18 free fermions in a polyomino of 14 squares

· A B C ·
D E F G H
I J K · ·
L M N · ·

A to N are unit squares. Spinless fermions fill the lowest 18 levels λₙ of the continuum −∇² in their union, which has hard walls. Bound each level and the total energy. Which level is sin πx sin πy?

Bounds are rounded outwards (lower ones down, upper ones up). Gaps and percentages come from the printed bounds.

With area 14, the Li–Yau bound on the sum is 2π×18²/14 ≥ 145.4. Cutting the region into rectangles, and freeing each side that isn't entirely wall, lowers every level. A rectangle's levels are π² times the sum of (half-waves/length)² along x and y:

piece | size | hard on | levels/π²
ABCEFG | 3×2 | top | 0 + (1/4)² = 1/16; (1/3)² + (1/4)² = 25/144; (2/3)² + (1/4)² = 73/144; 0 + (3/4)² = 9/16; (1/3)² + (3/4)² = 97/144; (2/3)² + (3/4)² = 145/144; 1 + (1/4)² = 17/16; 0 + (5/4)² = 25/16; 1 + (3/4)² = 25/16; (1/3)² + (5/4)² = 241/144; too high: (4/3)² + (1/4)² = 265/144
D | 1×1 | left, top | (1/2)² + (1/2)² = 1/2; too high: (1/2)² + (3/2)² = 5/2
H | 1×1 | right, bottom, top | (1/2)² + 1 = 5/4; too high: (3/2)² + 1 = 13/4
IJKLMN | 3×2 | left, right, bottom | (1/3)² + (1/4)² = 25/144; (2/3)² + (1/4)² = 73/144; (1/3)² + (3/4)² = 97/144; (2/3)² + (3/4)² = 145/144; 1 + (1/4)² = 17/16; 1 + (3/4)² = 25/16; (1/3)² + (5/4)² = 241/144; too high: (4/3)² + (1/4)² = 265/144

Hard partitions raise every level:

piece | size | levels/π²
ABC | 3×1 | (1/3)² + 1 = 10/9; (2/3)² + 1 = 13/9; 1 + 1 = 2; too high: (4/3)² + 1 = 25/9
DEFIJKLMN | 3×3 | (1/3)² + (1/3)² = 2/9; (1/3)² + (2/3)² = 5/9; (2/3)² + (1/3)² = 5/9; (2/3)² + (2/3)² = 8/9; (1/3)² + 1 = 10/9; 1 + (1/3)² = 10/9; (2/3)² + 1 = 13/9; 1 + (2/3)² = 13/9; (1/3)² + (4/3)² = 17/9; (4/3)² + (1/3)² = 17/9; 1 + 1 = 2; (2/3)² + (4/3)² = 20/9; (4/3)² + (2/3)² = 20/9; too high: 1 + (4/3)² = 25/9
GH | 2×1 | (1/2)² + 1 = 5/4; 1 + 1 = 2; too high: (3/2)² + 1 = 13/4

Crouzeix–Raviart levels μₙ on triangles of diameter at most h give 1/λₙ ≤ 1/μₙ + (0.1893h)² (Liu). This proves λ₂₀ ≥ 23.3, which lets the Lehmann–Goerisch method turn 19 piecewise polynomial Ritz functions into lower bounds. Level by level, there are four lower bounds and two upper ones:

n | ≥ cut | ≥ enclosing 5×4 box | ≥ Liu | ≥ Lehmann | ≤ Ritz | ≤ partitioned
1 | 0.61 | 1.01 | 1.78 | 1.7985 | 1.7986 | 2.20
2 | 1.71 | 2.19 | 3.29 | 3.3117 | 3.3118 | 5.49
3 | 1.71 | 2.86 | 5.09 | 5.1328 | 5.1329 | 5.49
4 | 4.93 | 4.04 | 5.66 | 5.6979 | 5.6981 | 8.78
5 | 5.00 | 4.16 | 7.10 | 7.1646 | 7.1647 | 10.97
6 | 5.00 | 5.94 | 8.45 | 8.5427 | 8.5429 | 10.97
7 | 5.55 | 6.02 | 10.10 | 10.2237 | 10.2238 | 10.97
8 | 6.64 | 6.93 | 10.44 | 10.5535 | 10.5536 | 12.34
9 | 6.64 | 7.13 | 11.56 | 11.6961 | 11.6962 | 14.26
10 | 9.93 | 8.78 | 12.31 | 12.4562 | 12.4563 | 14.26
11 | 9.93 | 9.10 | 13.87 | 14.0771 | 14.0772 | 14.26
12 | 10.48 | 10.26 | 14.48 | 14.7063 | 14.7065 | 18.65
13 | 10.48 | 10.48 | 15.68 | 15.9259 | 15.9261 | 18.65
14 | 12.33 | 11.44 | 16.92 | 17.1721 | 17.1728 | 19.74
15 | 15.42 | 11.86 | 17.95 | 18.2545 | 18.2554 | 19.74
16 | 15.42 | 12.33 | 19.29 | 19.6268 | 19.6284 | 19.74
17 | 15.42 | 13.42 | 19.35 | 19.7391 | 19.7393 | 21.94
18 | 16.51 | 14.82 | 20.36 | 20.7403 | 20.7425 | 21.94

Below, bracketing sums the cut and partitioned columns, and the finer Liu row and the last row sum theirs. The other rows are separate runs. Rows with a polynomial degree use Lehmann–Goerisch and Ritz, on meshes that are plain or graded towards the re-entrant corners. Liu's totals are compared with the last upper bound.

method | size | total ≥ | total ≤ | gap/upper | time
bracketing | 4 and 3 pieces | 153 | 251 | 39% | –
Liu, h = 0.50 | 318 edges | 177.9 | – | 18% | 70 ms
Liu, h = 0.13 | 5304 edges | 213.6 | – | 1.5% | 0.7 s
degree 2 | 95 functions | no bound, as Ritz value 19 is 25.40 | 234.2 | – | 7 ms
degree 3 | 226 functions | 210.6 | 218.0 | 3.4% | 20 ms
degree 3, graded | 532 functions | 213.6 | 217.5 | 1.8% | 40 ms
degree 5, graded | 2396 functions | 216.8198 | 216.8271 | 0.0034% | 0.2 s

The function sin πx sin πy vanishes on every grid line, so 2π² = 19.739… is an exact level. Only the enclosure of λ₁₇ contains it, so it is that level, and simple. It has 14 nodal domains, where Courant's theorem allows 17.